Exactly solvable pieces for the spin-2 Heisenberg model on a bond-depleted kagome lattice, J = (1, 1, 1)

Spins 2 sit on an infinite kagome lattice with 1/4 of its bonds removed. Its 2D cell has twelve sites (A1 to A3, B1 to B6, C1 to C3), and C2(0,1) is C2 shifted by (0,1) cells. Each cell's 18 bonds form three symmetry classes:
class 1, J₁ = 1: B1–B2, B1–B6, B2–B6, B3–B4, B3–B5, B4–B5 (making triangles)
class 2, J₂ = 1: A1–C1, A1–C3, A2–C1, A2–C2, A3–C2(0,1), A3–C3(0,1) (making hexagons)
class 3, J₃ = 1: A1–B1, A1–B5(−1,0), A2–B2(1,−1), A2–B3, A3–B4, A3–B6 (making three-site paths)
H = Σ J Sᵢ·Sⱼ counts each bond once, with ħ = 1. Bound the ground-state energy per site, e.

Decimal bounds are rounded outwards (lower ones down, upper ones up). Gaps and percentages come from the printed numbers.

Let cₖ be the mean of ⟨S·S⟩ over class k. The classes have 1/2, 1/2 and 1/2 bonds per site, so e = (1/2)c₁ + (1/2)c₂ + (1/2)c₃. An operator inequality on a small piece, averaged over its symmetry copies, constrains c₁, c₂ and c₃ in any state. Minimizing e under such constraints gives a lower bound. A piece's sites are numbered as listed, and a sum of spins shares its letter with its quantum number.

Single bonds allow −6 ≤ c₁, c₂, c₃ ≤ 4, so e ≥ −9, with the optimum c = (−6, −6, −6).

Stars.
(a) On the three-arm star {A1, B1, C1, C3}, K = S₂+S₃+S₄ and T = S₁+K give S₁·K = (1/2)T(T+1) − (1/2)K(K+1) − 3, with minimum −14 at (K, T) = (6, 4) (next −12 at (5, 3), then −10 at (4, 2)). Its bonds 1–3, 1–4 (class 2) and 1–2 (class 3) give 2c₂ + c₃ ≥ −14, which the last optimum's −18 violates.
(b) The three-arm star {B1, A1, B2, B6} has the levels of (a). Its bonds 1–3, 1–4 (class 1) and 1–2 (class 3) give 2c₁ + c₃ ≥ −14, which the last optimum's −18 violates.
By (a) and (b), e = (1/4)(2c₂ + c₃) + (1/4)(2c₁ + c₃) ≥ −7/2 − 7/2 = −7, now at c = (−5, −5, −4).

Simplices.
(c) On the triangle {B1, B2, B6}, T = S₁+S₂+S₃ gives S₁·S₂ + S₁·S₃ + S₂·S₃ = (1/2)T(T+1) − 9, with minimum −9 at T = 0 (next −8 at 1, then −6 at 2). Its three bonds of class 1 give 3c₁ ≥ −9, which the last optimum's −15 violates.
The new optimum also rests on a piece of an earlier kind.
(d) On the four-arm star {A1, B1, C1, C3, B5(−1,0)}, K = S₂+S₃+S₄+S₅ and T = S₁+K give S₁·K = (1/2)T(T+1) − (1/2)K(K+1) − 3, with minimum −18 at (K, T) = (8, 6) (next −16 at (7, 5), then −14 at (6, 4)). Its bonds 1–3, 1–4 (class 2) and 1–2, 1–5 (class 3) give 2c₂ + 2c₃ ≥ −18, which the last optimum's −18 just meets.
By (d) and (c), e = (1/4)(2c₂ + 2c₃) + (1/6)(3c₁) ≥ −9/2 − 3/2 = −6, now at c = (−3, −4, −5).

Pieces with weighted inner bonds gain nothing, as c = (−3, −5, −4) has the same energy and satisfies the earlier ones and all 10 inequalities kept for these pieces, which aren't listed here.

Trial states give upper bounds.
Point the spins in a plane, with A1 at 0°, A2 at 0°, A3 at 120°, B1 at 180°, B2 at 60°, B3 at 180°, B4 at 300°, B5 at 60°, B6 at 300°, C1 at 180°, C2 at 180°, C3 at 180°, and turn them by 240° and 120° per cell along the two axes. Then c₁ = 4cos 120°, c₂ = 4cos 180° and c₃ = 4cos 180°, so e ≤ −5.
Put B1, B3, B4, B6, C1, C2 and C3 down and A1, A2, A3, B2 and B5 up, reversing with each step along the first axis. Then 4 of 6, 6 of 6 and 6 of 6 bonds are antiparallel, so c = (−4/3, −4, −4) and e ≤ −14/3 < −4.6666.
On each antiparallel bond, with i up and j down, now apply exp(−2iθ SˣᵢSʸⱼ), and write s = sin θ, u = cos θ. These gates commute, and a partner of spin S shortens a site's mean spin by u^(2S). Summing 2S over a site's partners gives m = 16 (A1, A2, A3), 8 (B1, B3, B4, B6, C1, C2, C3) and 12 (B2, B5). With g = uᵐ⁻¹, a gated bond's ⟨S·S⟩ is multiplied by gᵢgⱼ + s(gᵢ + gⱼ), and any other's by u^(2S) for each partner that its ends don't share:
  c₁ = (4/3)u⁸ − (8/3)u¹⁸ − (8/3)su⁷ − (8/3)su¹¹
  c₂ = −4u²² − 4su⁷ − 4su¹⁵
  c₃ = −(8/3)u²² − (4/3)u²⁶ − (8/3)su⁷ − (4/3)su¹¹ − 4su¹⁵
At s = 0.09, c ≈ (−1.65056, −4.34628, −4.32473) and e ≤ −5.1607.

Each row keeps the pieces above it, except in the last column. Gaps run from the exact fractions above to the −5.1607 of the gated state, relative to its magnitude.
pieces added | inequalities kept for these pieces (the strongest for each left side) | e ≥ | gap | e ≥ from these and single bonds
single bonds | 6 | −9.0000 | 74% | −9.0000
stars | 8 | −7.0000 | 36% | −7.0000
simplices | 1 | −6.0000 | 16% | −7.5000
pieces with weighted inner bonds | 10 | −6.0000 | 16% | −7.1250
The last column also rests on:
  8c₁ + 3c₃ ≥ −36, from weights 3 (1–2, 1–3, 1–4) and 2 (3–4) on the tailed triangle {B1, A1, B2, B6}
  for simplices, e = (1/2)c₂ + (1/2)c₃ + (1/6)(3c₁) ≥ −3 − 3 − 3/2 = −15/2
  for pieces with weighted inner bonds, e = (1/2)c₂ + (5/16)c₃ + (1/16)(8c₁ + 3c₃) ≥ −3 − 15/8 − 9/4 = −57/8
Of the inequalities kept in all rows together, 14 aren't printed above, as no bound in the table needs them.

So −6.0000 ≤ e ≤ −5.1607. The gated state leaves slack 0.6580 in (d) and 4.0483 in (c). Multiplied by 1/4 and 1/6, that is 20% and 80% of the gap of 0.8393. With e ≤ −5.1607, single bonds and the lettered inequalities force −3.000 ≤ c₁ ≤ −1.321; c₂ ≤ −1.321; c₃ ≤ −1.321.

Varying J₃ alone also uses:
  2c₂ ≥ −10, from equal weights on the two-arm star {A1, C1, C3}
  c₂ + 2c₃ ≥ −14, from equal weights on the three-arm star {A1, B1, C1, B5(−1,0)}
  8c₁ + 3c₃ ≥ −36, as above
The bound is then a broken line:
J₃ | optimal c | e ≥
0 to 11/8 | (−3, −5, −4) | −4 − 2J₃
11/8 to 2 | (−21/8, −4, −5) | −53/16 − (5/2)J₃